A particle in a dodecomino

A B · ·
C D E F
G H I J
K L · ·

A to L are unit squares. Bound the lowest eigenvalue λ of the continuum −∇² in the lettered region, with ψ = 0 on its walls. How is the kinetic energy shared between the directions?

Bounds, including the ranges in percent, are rounded outwards (lower ones down, upper ones up). Gaps and those ranges come from the printed bounds.

Enlarging the region lowers λ, so the enclosing 4×4 box gives λ ≥ π²(1/16 + 1/16) ≥ 1.233. Rounding it into a disc of the same area 12 also lowers it (Faber–Krahn), so λ ≥ 2.4048²π/12 ≥ 1.514. Along a wall-to-wall chord of length ℓ, the kinetic energy is at least π²/ℓ² per unit probability. Summed over the axis-parallel chords through a point, 1/ℓ² is 1/16 + 1/16 = 1/8 in C, D, G and H; 1/16 + 1/4 = 5/16 in A, B, E, F, I, J, K and L. So λ ≥ π²/8 ≥ 1.233.

The inscribed 2×4 rectangle ABCDGHKL gives λ ≤ 5π²/16 ≤ 3.085. A better trial state mixes the normalized ground states of two rectangles, each extended by zero: u₁ on ABCDGHKL (2×4, level 3.085) and u₂ on CDEFGHIJ (4×2, level 3.085). Where they overlap, (∫uᵢuⱼ, ∫∇uᵢ·∇uⱼ) is (0.509, 0.629) for u₁u₂. These are rounded to the safe side, and ψ = u₁ + u₂ has ∫ψ² ≥ 3.018 and ∫|∇ψ|² ≤ 7.428, so λ ≤ 2.462.

Hersch's method gives each shared edge its own number p, and adds p∫ψ² over that edge to the energy on one side and −p∫ψ² on the other, which changes nothing in total. Each square then separates into intervals with these Robin coefficients at their ends (∞ at walls), and λ is at least the lowest square's level. The table gives each interval's two coefficients and its ground state, with rounded constants and coordinates measured within the square, and adds up the exact levels, each rounded down.

square | x ends: ground state | y ends: ground state | level ≥
A | (∞, −0.48): sin(1.19x) | (−0.78, ∞): sin(0.795(1−y)) | 1.407 + 0.631 = 2.038
B | (0.48, ∞): sin(1.83(1−x)) | (−1.4, ∞): sinh(1.14(1−y)) | 3.340 − 1.301 = 2.039
C | (∞, −0.47): sin(1.20x) | (0, 0.78): cos(0.783y) | 1.431 + 0.613 = 2.044
D | (0.47, 0.76): cos(1.05x − 0.42) | (0, 1.4): cos(0.967y) | 1.099 + 0.934 = 2.033
E | (−0.76, 1.14): sinh(0.658(1−x) + 0.66) | (0, ∞): cos(πy/2) | −0.434 + 2.467 = 2.033
F | (−1.14, ∞): sinh(0.657(1−x)) | (0, ∞): cos(πy/2) | −0.432 + 2.467 = 2.035
G | (∞, −0.47): sin(1.20x) | (0.78, 0): cos(0.783(1−y)) | 1.431 + 0.613 = 2.044
H | (0.47, 0.76): cos(1.05x − 0.42) | (1.4, 0): cos(0.967(1−y)) | 1.099 + 0.934 = 2.033
I | (−0.76, 1.14): sinh(0.658(1−x) + 0.66) | (∞, 0): sin(πy/2) | −0.434 + 2.467 = 2.033
J | (−1.14, ∞): sinh(0.657(1−x)) | (∞, 0): sin(πy/2) | −0.432 + 2.467 = 2.035
K | (∞, −0.48): sin(1.19x) | (∞, −0.78): sin(0.795y) | 1.407 + 0.631 = 2.038
L | (0.48, ∞): sin(1.83(1−x)) | (∞, −1.4): sinh(1.14y) | 3.340 − 1.301 = 2.039

Hence λ ≥ 2.033, set by D, E, H and I. Subdividing tightens this. Each row below uses the optimal p on its grid for the lower bound, and Rayleigh–Ritz with piecewise biquadratic functions for the upper one. Graded parts grow as 1:3:5:… from both ends.

parts per side | numbers p | functions | lower | upper | gap/upper | time
1 | 16 | 33 | 2.036 | 2.198 | 7.4% | 7 ms
2 equal | 80 | 161 | 2.095 | 2.178 | 3.8% | 10 ms
4 equal | 352 | 705 | 2.132 | 2.172 | 1.8% | 40 ms
8 equal | 1472 | 2945 | 2.151 | 2.169 | 0.83% | 0.1 s
8 graded | 1472 | 2945 | 2.1583 | 2.1673 | 0.42% | 0.1 s
16 graded | 6016 | 12033 | 2.1644 | 2.1670 | 0.12% | 0.7 s

The certificate's 2.033 closes 79% of the gap between Faber–Krahn's 1.514 and the upper bound 2.1670.

Let T be the ground state's kinetic energy along the x axis. Multiplying that term by t is the same as dividing lengths along the axis by √t, and the new level is at most 2.1670 + (t − 1)T.

t | lower | upper | hence
0.25 | 1.1215 | 1.1229 | T ≤ 1.40
0.64 | 1.7284 | 1.7317 | T ≤ 1.22
0.81 | 1.9453 | 1.9492 | T ≤ 1.17
1.21 | 2.3794 | 2.3842 | T ≥ 1.01
1.44 | 2.5960 | 2.6011 | T ≥ 0.975
4 | 4.4975 | 4.5030 | T ≥ 0.776

With 2.1644 ≤ λ ≤ 2.1670, T is 46% to 55% of λ along x (the best trial state has 50.2%).